Using the spin of an open shell in a 2-RDM bound: 6 electrons in 6 orbitals of triplet vinyl fluoride with its C1–C2 bond stretched to 2.00 Å

Triplet vinyl fluoride (C₂H₃F, SMILES C=CF, with its heavy atoms numbered from the left), with its C1–C2 bond stretched from 1.42 to 2.00 Å. Bond lengths in Å: C1–H4 1.08. We keep 6 electrons in 6 atom-centred combinations of ROHF/6-31G* orbitals of the triplet, and freeze the other 18. They are 1 = sp(C1→H4), 2 = s(H4), 3 = sp(C1→C2), 4 = sp(C2→C1), 5 = p(C1), 6 = p(C2).

H = Σ h_pq E_pq + ½ Σ (pq|rs)(E_pq E_rs − δ_qr E_ps), where E_pq = a_p†a_q + b_p†b_q, and a and b annihilate up and down electrons. Our bounds are for this finite model, defined by these rounded integrals, with h_pq = h_qp, (pq|rs) = (qp|rs) = (rs|pq) and all others zero. Repulsion integrals under 3 were replaced by their mean field. All energies are in millihartree.
h11 = −2637, h22 = −1986, h33 = −2572, h44 = −2239, h55 = −2339, h66 = −1841, h12 = −423, h13 = −132, h14 = −16, h15 = −8, h16 = −22, h23 = −12, h24 = −23, h26 = 13, h34 = −191, h35 = 1, h36 = −11, h45 = 2, h46 = 32
(11|11) = 817, (11|22) = 504, (11|33) = 591, (11|44) = 294, (11|55) = 580, (11|66) = 231, (22|22) = 817, (22|33) = 354, (22|44) = 214, (22|55) = 368, (22|66) = 179, (33|33) = 690, (33|44) = 389, (33|55) = 536, (33|66) = 292, (44|44) = 727, (44|55) = 297, (44|66) = 548, (55|55) = 558, (55|66) = 237, (66|66) = 586
(12|12) = 14, (13|13) = 56, (15|15) = 69, (23|23) = 9, (25|25) = 5, (34|34) = 10, (35|35) = 48, (46|46) = 56
(11|12) = 10, (11|13) = 6, (11|14) = 9, (11|16) = −13, (11|24) = −3, (11|34) = −19, (11|35) = −4, (11|36) = 6, (11|46) = 4, (22|12) = 20, (22|14) = 7, (22|16) = −6, (22|23) = −35, (22|24) = −8, (22|34) = −7, (22|35) = −3, (22|36) = 6, (22|46) = 7, (33|12) = −15, (33|13) = 24, (33|23) = 25, (33|36) = 4, (44|12) = −4, (44|13) = 20, (44|14) = −12, (44|23) = 16, (44|45) = −3, (55|12) = −6, (55|14) = 5, (55|15) = 3, (55|16) = −5, (55|23) = 12, (55|34) = −8, (55|36) = 3, (66|12) = −3, (66|13) = 11, (66|14) = −10, (66|23) = 11, (66|26) = 3, (66|34) = −8, (66|36) = −3, (66|46) = −20
(12|23) = −4, (13|14) = −7, (13|34) = 4, (13|36) = 3, (13|46) = 7, (15|25) = 5, (15|35) = 24, (25|35) = 3

How cheaply can we narrow the window on the energy E of the lowest triplet, and how much comes from its spin alone? The variational 2-RDM (two-electron reduced density matrix) lower bound, or bootstrap, is a semidefinite program. Its unknowns are the one- and two-body moments (expectation values), and it minimizes ⟨H⟩ under conditions that the true state meets. The moments that it finds, the minimizer, need not be those of any state. They can be taken real, and averaged over spin rotations. For an open shell, averaging over rotations makes the program smaller but the bound weaker. We start with the sum rules ⟨N⟩ = 6, ⟨E_pq N⟩ = 6⟨E_pq⟩ and ⟨S²⟩ = 2, and with ⟨O†O⟩ ≥ 0 for every O that removes two electrons (the P condition), adds two (Q) or moves one (G). Our plan from the start is to take the state with Sz = S in place of the average over rotations. In the first step we compare that with some cheap conditions, and then we set a target for the gap. At each later step we try further conditions, going on to larger ones, up to a limit, if none gains much. We shortlist them by their results, and from that list keep the cheapest that meets the target, or else the cheapest that gains at least three quarters as much as the best.

For orbital 1, say, α1 = a1†a1, β1 = b1†b1, α1′ = 1 − α1, n1 = E11, q1 = n1 − 1, S1 is its spin, and s1 projects on single occupation. A configuration lists the number of electrons in each orbital. The upper bound comes from a trial state, here the lowest triplet eigenvector, at −9189.775. Its main configurations, with their weights rounded down, are 111111 37.9%, 201111 17.5%, 110211 9.9%, 021111 9.8%, 112011 8.5%, 200211 5.4%. Numbers are computed in floating point unless they are called proved. Proved bounds are rounded outwards. Unproved energies and gains can be off by 1 in their last digit, as we round them so that they add up. Working uses the printed numbers, an expectation value given without working uses the unrounded moments, and a 0 may be a small number rounded.

Step 1. P, Q and G give −9200.929, which leaves a gap of 11.154. We show a few of the moments, rounded, in units of 10⁻⁴. We mostly pick ones that differ a lot from the trial state's, or that a test below depends on.
moment | meaning | trial state | minimizer
S1·S5 | spin correlation of sp(C1→H4) and p(C1) | 321 | 530
S2·S5 | spin correlation of s(H4) and p(C1) | −328 | −530
S3·S4 | spin correlation of sp(C1→C2) and sp(C2→C1) | −4779 | −5022
S3·S5 | spin correlation of sp(C1→C2) and p(C1) | 520 | 744
S4·S6 | spin correlation of sp(C2→C1) and p(C2) | 463 | 740
E31 | an electron from sp(C1→H4) to sp(C1→C2) | 553 | 521
E61 | an electron from sp(C1→H4) to p(C2) | 636 | 785
Against the trial state, the minimizer changes the terms of H that move no electrons by −17.82. Among the others, it saves most on moving an electron from sp(C1→H4) to p(C2) (−1.29), then an electron from sp(C1→H4) to sp(C1→C2) (−0.79), then a pair from sp(C1→H4) to sp(C1→C2) (−0.74).

In this step we search separately for inequalities that involve the total spin, and reserve up to two numbered tests for them, even if other kinds of test promise more. To find the other numbered tests, we scan thousands of simple inequalities at the minimizer, and pick a few that it breaks, favouring short ones with a large estimated gain.

(1) Let T = S3 + S4, the spin of sp(C1→C2) and sp(C2→C1), and R = S − T. They must couple to spin 1, so T·S = ½(S² + T² − R²) is 0 if T² = 0, and otherwise has these ranges: T² = ¾, −½ to 1; T² = 2, −1 to 2. So 4 T² − 3 T·S ≥ 0.
⟨T²⟩ = ⟨¾ s3 + ¾ s4 + 2 S3·S4⟩ = ¾(6791) + ¾(6781) + 2(−5022) = 135
⟨T·R⟩ = ⟨S1·S3 + S2·S3 + S3·S5 + S3·S6 + S1·S4 + S2·S4 + S4·S5 + S4·S6⟩ = 121 + (−131) + 744 + (−570) + (−104) + 86 + (−538) + 740 = 348
With T·S = T² + T·R, ⟨4 T² − 3 T·S⟩ = ⟨T² − 3 T·R⟩ = 135 − 3(348) = −909, which is impossible. The trial state gives 480. Mixing in 909/1389 ≈ 65% of the trial state would repair it, so alone it can close at most that much of the gap.

Erdahl's T1 condition is ⟨O†O + OO†⟩ ≥ 0 for any sum O of products of three annihilators. The three-body terms cancel.
(2) This tests the spins and occupations of sp(C1→C2), sp(C2→C1) and p(C2) with the T1 operators u = a3a4b6 and v = a3b4a6, writing (u,v) for ⟨u†v + vu†⟩.
(u,u) = ⟨α3α4β6 + α3′α4′β6′⟩ = ⟨¼ + ¼ q3q4 + ¼ q3q6 + ¼ q4q6 + ⅓ S3·S4 − ⅓ S3·S6 − ⅓ S4·S6⟩ = 2500 + ¼(−3137) + ¼(58) + ¼(−169) + ⅓(−5022) − ⅓(−570) − ⅓(740) ≈ −43, which is already impossible
(v,v) = ⟨α3β4α6 + α3′β4′α6′⟩ = ⟨¼ + ¼ q3q4 + ¼ q3q6 + ¼ q4q6 − ⅓ S3·S4 + ⅓ S3·S6 − ⅓ S4·S6⟩ = 2500 + ¼(−3137) + ¼(58) + ¼(−169) − ⅓(−5022) + ⅓(−570) − ⅓(740) ≈ 2925
(u,v) = ⟨−a4†b6†b4a6⟩ = ⟨⅔ S4·S6⟩ = ⅔(740) ≈ 493
For O = 7u − v, (O,O) = 49(−43) + 2925 − 14(493) = −6084, which is impossible. The trial state gives 1621.

(3) An odd number of electrons in sp(C1→C2), sp(C2→C1) and p(C2) leaves a net spin. With Y = q3 + q4 + q6 and T = S3 + S4 − S6, Y + 2Tz is odd, so its square is at least 1, and averaging over rotations gives 3Y² + 4T² ≥ 3.
⟨Y²⟩ = ⟨3 − s3 − s4 − s6 + 2 q3q4 + 2 q3q6 + 2 q4q6⟩ = 30000 − 6791 − 6781 − 9787 + 2(−3137) + 2(58) + 2(−169) = 145
⟨T²⟩ = ⟨¾ s3 + ¾ s4 + ¾ s6 + 2 S3·S4 − 2 S3·S6 − 2 S4·S6⟩ = ¾(6791) + ¾(6781) + ¾(9787) + 2(−5022) − 2(−570) − 2(740) ≈ 7135
⟨3Y² + 4T² − 3⟩ = 3(145) + 4(7135) − 30000 = −1025, which is impossible. The trial state gives 1469. So alone it can close at most 1025/2494 ≈ 41% of the gap.

T2 is like T1, but for products of a creator followed by two annihilators. T2′ extends T2 by letting each of its two squares add its own single annihilators, on any of the same orbitals, to O. Braces limit O to some orbitals. Three sets in braces give the orbitals for each of O's three factors. We can ask that a few orbitals have a positive reduced density matrix, with only the electron numbers and spins that the other orbitals can complete. Its higher moments are new unknowns, shared with any other condition on those orbitals.
A condition's cost is its number of Lagrange multipliers: one for an equation or inequality, and r(r + 1)/2 for each spin block with r rows, which makes 2034 for P, Q and G. Its least eigenvalue is that of its matrix at the current minimizer, in the moments' units, with a row for each distinct product of operators. Its gain is the rise in the bound when we add it and solve again. A density matrix has a row for each allowed state. Higher moments are chosen to make the least eigenvalue as large as possible, even where kept conditions share them.
Instead of averaging over rotations, we can take the member |ψ⟩ of the multiplet with Sz = S. Its up and down moments are then separate unknowns, the sum rules say that N↑ − 4, N↓ − 2 and S₊ = Σ a_p†b_p annihilate it, and each block has one change in Sz instead of one spin.
To search for good orbitals for a type of condition, we estimate the gains of many choices, solve with up to three of the most promising, and list the best. Other candidates may just take the orbitals of a numbered test. In all we solve with 15 conditions, and list 10.
condition | cost | least eigenvalue | gain
(3) alone | 1 | – | 0.210
(1) alone | 1 | – | 0.734
T1 on {3}{4}{6} | 4 | −182 | 1.188
(1) for every choice of orbitals | 15 | – | 0.734
T2 on {4,5} | 39 | −2.4 | 0.006
(3) for every choice of orbitals | 60 | – | 0.266
T2′ on {3,4}†{3,4}{5,6} | 336 | −235 | 2.171
density matrix of {1,3,4,5} | 813 | −6.8 | 2.702
T2 on {2,3,4}†{3,4,6}{4,5,6} | 1074 | −232 | 2.978
P, Q and G for Sz = S | 5772 | – | 9.194
Taking Sz = S gains most in this table, but we put a low cap on the others' cost. Adding all of T1 instead would gain 9.285 at a cost of 2695. As planned, we take Sz = S from now on, and the gap falls to 1.960. We set a target of 0.2.

Step 2.
moment | meaning | trial state | minimizer
α3 − β3 | spin density of sp(C1→C2) | 275 | 313
α6 − β6 | spin density of p(C2) | 9679 | 9654
S1·S3 | spin correlation of sp(C1→H4) and sp(C1→C2) | 102 | 174
S1·S5 | spin correlation of sp(C1→H4) and p(C1) | 321 | 349
E61 | an electron from sp(C1→H4) to p(C2) | 636 | 679

The negative eigenvalues of the whole T1 matrix, over spin orbitals, add up to −512 in those units, with most weight on products of the orbitals 125 (9%), 123 (9%), 124 (6%) and 145 (4%). Those of T2 add up to −2201, led by 3†12 (3%), 1†12 (3%), 4†12 (3%) and 2†12 (3%).

(4) This tests the amplitude for moving an electron from s(H4) to sp(C1→C2) with the T2 operators u = a5†a1a2, v = b5†b1a2 and w = a5†a1a3.
(u,u) = ⟨α1α2α5′ + α1′α2′α5⟩ = ⟨α5 + α1α2 − α1α5 − α2α5⟩ = 9889 + 92 − 5792 − 4175 = 14
(v,v) = ⟨β1α2β5′ + β1′α2′β5⟩ = ⟨β5 + β1α2 − β1β5 − α2β5⟩ = 107 + 2721 − 55 − 63 = 2710
(w,w) = ⟨α1α3α5′ + α1′α3′α5⟩ = ⟨α5 + α1α3 − α1α5 − α3α5⟩ = 9889 + 2891 − 5792 − 4899 = 2089
(u,v) = ⟨a1†b5†b1a5⟩ = −235
(u,w) = ⟨a3†a2α1 − a3†a2α5⟩ = −328 − (−242) = −86
(v,w) = 0
For O = 20u + 2v + w, (O,O) = 400(14) + 4(2710) + 2089 + 80(−235) + 40(−86) + 4(0) = −3711, which is impossible. The trial state gives 2776. So alone it can close at most 3711/6487 ≈ 57% of the gap.

Spin-resolved P, Q and G count only the part of O|ψ⟩ whose spin equals its Sz = M ≥ 0. With O′ = [S₊, O] and O″ = [S₊, O′], its squared norm is ⟨O†O⟩ − ⟨O′†O′⟩/(2M + 2) + ⟨O″†O″⟩/(2(2M + 2)(2M + 3)). The Brillouin conditions are ⟨[H, E_pq]⟩ = 0, which holds in any eigenstate.
We solve with 13 conditions, and list 10.
condition | cost | least eigenvalue | gain
(4) alone | 1 | – | 0.052
Brillouin conditions | 15 | – | 0.000
T2 on {5}†{1}{2,3} | 48 | −12 | 0.130
density matrix of {1,2,4} | 205 | – | 0.536
T2 on {5}†{1,3}{1,2,3,4,6} | 608 | −19 | 0.440
T1 on {1,2,3,4} | 620 | −23 | 0.598
T1 on {1,2}{1,3}{2,4,5} | 758 | −19 | 0.551
spin-resolved Q | 906 | −2.6 | 0.024
spin-resolved P | 906 | −2.7 | 0.030
spin-resolved G | 3960 | −21 | 0.310
Nothing comes from the Brillouin conditions, since P, Q and G are the same in any orbitals, so that no rotation of the minimizer can lower its energy. We keep the density matrix of {1,2,4}, and the gap falls to 1.424.

Step 3.
moment | meaning | trial state | minimizer
α4 − β4 | spin density of sp(C2→C1) | 141 | 163
α6 − β6 | spin density of p(C2) | 9679 | 9657
S1·S3 | spin correlation of sp(C1→H4) and sp(C1→C2) | 102 | 135
S2·S4 | spin correlation of s(H4) and sp(C2→C1) | 82 | 116
E61 | an electron from sp(C1→H4) to p(C2) | 636 | 686

The negative eigenvalues of T1 add up to −368, led by 125 (7%), 123 (6%), 124 (5%) and 346 (4%). Those of T2 add up to −1456, led by 3†12 (3%), 1†12 (3%), 4†12 (2%) and 2†12 (2%).

We solve with 19 conditions, and list 12.
condition | cost | least eigenvalue | gain
T2 on {5}†{1,2,3}{1,2,3} | 168 | −6.4 | 0.045
density matrix of {2,4,6} | 205 | – | 0.123
T1 on {5}{2,5}{1,2,3,4} | 222 | −9.8 | 0.129
T1 on {1,2,3,4} | 620 | −12 | 0.265
T1 on {1,3,4,6} | 620 | −7.1 | 0.234
spin-resolved Q | 906 | −2.5 | 0.036
spin-resolved P | 906 | −2.3 | 0.033
T2 on {1,2,3,4}†{5}{1,2,3,5} | 1796 | −14 | 0.181
T2′ on {2,4,6} | 1896 | −3.9 | 0.034
T1 on {1,2,3,4,6} | 2660 | −19 | 0.923
T2′ on {1,2,3,4,5}†{5}{1,2,3,5} | 3900 | −21 | 0.245
spin-resolved G | 3960 | −16 | 0.271
We keep T1 on {1,2,3,4,6}, and the gap falls to 0.501.

Step 4.
moment | meaning | trial state | minimizer
α4 − β4 | spin density of sp(C2→C1) | 141 | 153
α5 − β5 | spin density of p(C1) | 9801 | 9789
S2·S3 | spin correlation of s(H4) and sp(C1→C2) | −117 | −130
S2·S4 | spin correlation of s(H4) and sp(C2→C1) | 82 | 95
E51 | an electron from sp(C1→H4) to p(C1) | 88 | 182
Against the trial state, the minimizer changes the terms of H that move no electrons by −1.10. Among the others, it saves most on moving an electron from sp(C1→H4) to p(C1) (−0.13), then an electron from sp(C1→H4) to p(C2) (−0.10), then an electron from sp(C1→C2) to p(C1) (−0.04).

The negative eigenvalues of T1 add up to −138, led by 125 (12%), 345 (6%), 145 (6%) and 235 (6%). Those of T2 add up to −567, led by 5†12 (3%), 1†15 (3%), 2†12 (2%) and 1†12 (2%).

We solve with 9 conditions, and list 6.
condition | cost | least eigenvalue | gain
density matrix of {1,3,5} | 205 | – | 0.038
spin-resolved P | 906 | −1.7 | 0.006
spin-resolved Q | 906 | −1.5 | 0.010
T1 on {1,2,3,4,5} | 2660 | −9.8 | 0.178
spin-resolved G | 3960 | −6.7 | 0.089
T2 on {1,2,3,4,6}†{5}{1,2,3,4} | 4080 | −6.9 | 0.095
We keep T1 on {1,2,3,4,5}, and the gap falls to 0.323.

Step 5.
moment | meaning | trial state | minimizer
α2 − β2 | spin density of s(H4) | −324 | −312
α6 − β6 | spin density of p(C2) | 9679 | 9671
S1·S6 | spin correlation of sp(C1→H4) and p(C2) | 57 | 42
S2·S6 | spin correlation of s(H4) and p(C2) | −46 | −30
E61 | an electron from sp(C1→H4) to p(C2) | 636 | 649

The negative eigenvalues of T1 add up to −42, led by 125 (8%), 156 (6%), 256 (6%) and 345 (5%). Those of T2 add up to −210, led by 2†12 (2%), 1†12 (2%), 5†12 (2%) and 4†12 (2%).

We solve with 11 conditions, and list 8.
condition | cost | least eigenvalue | gain
density matrix of {1,5,6} | 205 | – | 0.001
spin-resolved P | 906 | −0.71 | 0.005
spin-resolved Q | 906 | −0.33 | 0.005
T1 on {1,2,3,5,6} | 2660 | −2.1 | 0.011
T2 on {1,2,3,4,6}†{2,3,5}{2,3,5} | 3900 | −0.73 | 0.002
spin-resolved G | 3960 | −11 | 0.032
all of T1 | 8610 | −3.3 | 0.128
T2 on {1,3,4,5,6}†{3,4,5}{1,3,4,5} | 12060 | −1.1 | 0.004
We keep all of T1, and the gap falls to 0.195.

That meets the target. All three spin-resolved conditions, in place of our additions, would leave 1.619. Leaving out each addition in turn would lose 0.000, 0.000, 0.000 and 0.128. So T1 on {1,2,3,4,6}, the costliest that the target can spare, could now be dropped, which would save 2660 and leave a gap of 0.195. For comparison, P, Q and G for Sz = S would leave 0.013 with all of T2′ at a cost of 109632.

For the conditions that we kept, the Lagrange multipliers write H as a constant plus terms with nonnegative expectation values (a sum-of-squares certificate, too long to print). Rounding them and the trial state, checking in exact arithmetic and rounding the result outwards proves −9189.970 ≤ E ≤ −9189.774.
Evaluating the certificate in the trial state shows where the remaining gap is, rounded so as to add up: 0.005 in P, 0.024 in Q, 0.080 in G, 0.001 in the density matrix of {1,2,4} and 0.085 in all of T1. The other conditions have under 0.001 each.